Moment hierarchy for a compass–Heisenberg-type model on an eight-coordinated trigonal net, K = (−1, −1), J = 0.1

Spins 1/2 with Pauli matrices σ = (X, Y, Z) sit on an infinite eight-coordinated trigonal net. Its 3D cell has three sites (A1 to A3), and A3(0,−1,0) is A3 shifted by (0,−1,0) cells. Each cell's twelve bonds form two symmetry classes:
class 1, K₁ = −1: x-bonds A1–A2, A1–A3(0,−1,0), A2–A3(1,0,−1); y-bonds A1–A2(0,−1,1), A1–A3(1,0,0), A2–A3 (making a connected net)
class 2, K₂ = −1: z-bonds A1–A1(1,0,0), A1–A1(0,0,1), A2–A2(1,0,0), A2–A2(0,1,0), A3–A3(0,1,0), A3–A3(0,0,1) (making sheets)
H = Σ K σᵞᵢσᵞⱼ + J Σ σᵢ·σⱼ counts each bond once, with J = 0.1. Here γ is the bond's own axis. Bound the ground-state energy per site, e.

Bounds and proved ranges are rounded outwards (lower ends down, upper ends up). Gaps and percentages come from the printed numbers.

Let k₁, k₂ be the means of ⟨σᵞσᵞ⟩ over each class and c₁, c₂ those of ⟨σ·σ⟩ over each class. Then e = −2k₁ − 2k₂ + 0.2 c₁ + 0.2 c₂. A symmetry that permutes the bonds' axes permutes X, Y and Z with them, by a rotation that includes time reversal if the permutation is odd. One bond is diagonal in Bell states, with levels 0.7, 1.1, −0.9, −0.9. Term by term, e ≥ −4 × 0.9 = −3.6000.

Any state bounds e from above. These repeat a unit along the given cell vectors, perhaps with commuting or disjoint gates on top, so that interval arithmetic can evaluate them on the infinite lattice.
optimized unit | repeated by | e ≤
three unentangled spins | (1,0,0) (0,1,0) (0,0,1) | −1.8666
three spins with 12 commuting gates exp(−iθSᶻSᶻ), one a bond, in local axes | (1,0,0) (0,1,0) (0,0,1) | −1.9672
one 15-site cluster | (1,0,1) (1,−1,−1) (0,2,−1) | −1.9240
one 15-site cluster joined by three 4-site and one 3-site gate | (1,0,1) (1,−1,−1) (0,2,−1) | −1.9563

The matrix ⟨P†Q⟩ over any list of operators is positive semidefinite in every state. A ground state averaged over symmetries keeps its energy, so entries can be equated under translations and 12 point operations, and many vanish or coincide by spin symmetries and time reversal. Optimizing over the remaining entries, or moments, is a semidefinite program, whose dual certificate is verified in interval arithmetic. The list is centred on A1, with 1 included, and reach is the sum of an operator's sites' distances from the centre, in bonds. For example, with A1, A2, A3(1,0,0), A1(1,0,0) as sites 0 to 3, the matrix's real part includes
P \ Q | X₀ | X₁ | X₂ | iZ₀Y₂ | iZ₀Y₃
X₀ | 1 | k₁ | ⟨X₀X₂⟩ | k₁ | ⟨Y₀Y₃⟩
X₁ | k₁ | 1 | ⟨X₁X₂⟩ | 0 | 0
X₂ | ⟨X₀X₂⟩ | ⟨X₁X₂⟩ | 1 | −⟨Z₀Z₂⟩ | 0
iZ₀Y₂ | k₁ | 0 | −⟨Z₀Z₂⟩ | 1 | ⟨X₁X₂⟩
iZ₀Y₃ | ⟨Y₀Y₃⟩ | 0 | 0 | ⟨X₁X₂⟩ | 1

rung | operators added (how many) | moments | e ≥ | relative gap to −1.9672 | uncertified k₁, k₂, c₁, c₂ | seconds
1 | X, Y, Z to reach 1 (27); H's own bond strings to reach 1 (24) | 24 | −2.1654 | 10% | 0.32, 0.84, −0.02, 0.84 | <0.1
2 | X, Y, Z to reach 3 (363) | 422 | −2.1649 | 10% | 0.32, 0.85, −0.02, 0.85 | 0.8
3 | other Pauli strings on bonds to reach 1 (48) | 422 | −2.0217 | 2.8% | 0.15, 0.92, −0.26, 0.91 | 1
4 | H's own bond strings to reach 3 (192); other Pauli strings on bonds to reach 3 (384) | 4478 | −1.9993 | 1.6% | 0.16, 0.91, −0.16, 0.90 | 30

Starting from rung 3's −2.0217, each group of operators is either dropped or extended by one shell, and the extensions' gains were used to choose rung 4:
operators | e ≥ if dropped | next reach (how many) | moments | e ≥ if extended
X, Y, Z | −2.1654 | not run | – | –
H's own bond strings | −2.0217 | 3 (192) | 2182 | −2.0059
other Pauli strings on bonds | −2.1649 | 3 (384) | 2746 | −2.0163
Dropping X, Y, Z costs most, 0.1437 or 264% of that rung's gap. Of the extensions that were run, that of H's own bond strings gains most, 0.0158 or 29% of that rung's gap.

Rung 4 raises the −3.6000 found by hand to −1.9993, with a separate certificate that isn't printed. So −1.9993 ≤ e ≤ −1.9672, which is 0.1006 to 0.1327 below the unentangled state's −1.8666. Minimizing and maximizing a mean under rung 3 and e ≤ −1.9672 bounds it too.
symmetry-averaged mean | rung 4, uncertified | best trial state | proved range
k₁ | 0.161 | 0.112 | 0.047 to 0.275
k₂ | 0.913 | 0.948 | 0.774 to 0.993
c₁ | −0.155 | −0.182 | not run
c₂ | 0.898 | 0.948 | 0.672 to 0.997

At other values of J, rung 3 and a state with commuting gates, its repeating unit and angles chosen afresh for each row, give these bounds, beside the rung's uncertified means:
J | e ≥ | e ≤ | relative gap | k₁ | k₂ | c₁ | c₂
−0.5 | −4.0836 | −4.0661 | 0.43% | 0.09 | 0.97 | 0.99 | 0.98
−0.3 | −3.2994 | −3.2811 | 0.56% | 0.10 | 0.96 | 0.98 | 0.97
−0.1 | −2.5267 | −2.5045 | 0.89% | 0.13 | 0.94 | 0.96 | 0.95
0.3 | −1.7787 | −1.6696 | 6.5% | 0.14 | 0.92 | −0.32 | 0.88
0.5 | −1.5998 | −1.4596 | 9.6% | 0.21 | 0.66 | −0.24 | 0.38
0.9 | −2.9968 | −2.8524 | 5.1% | −0.51 | −0.13 | −1.22 | −1.15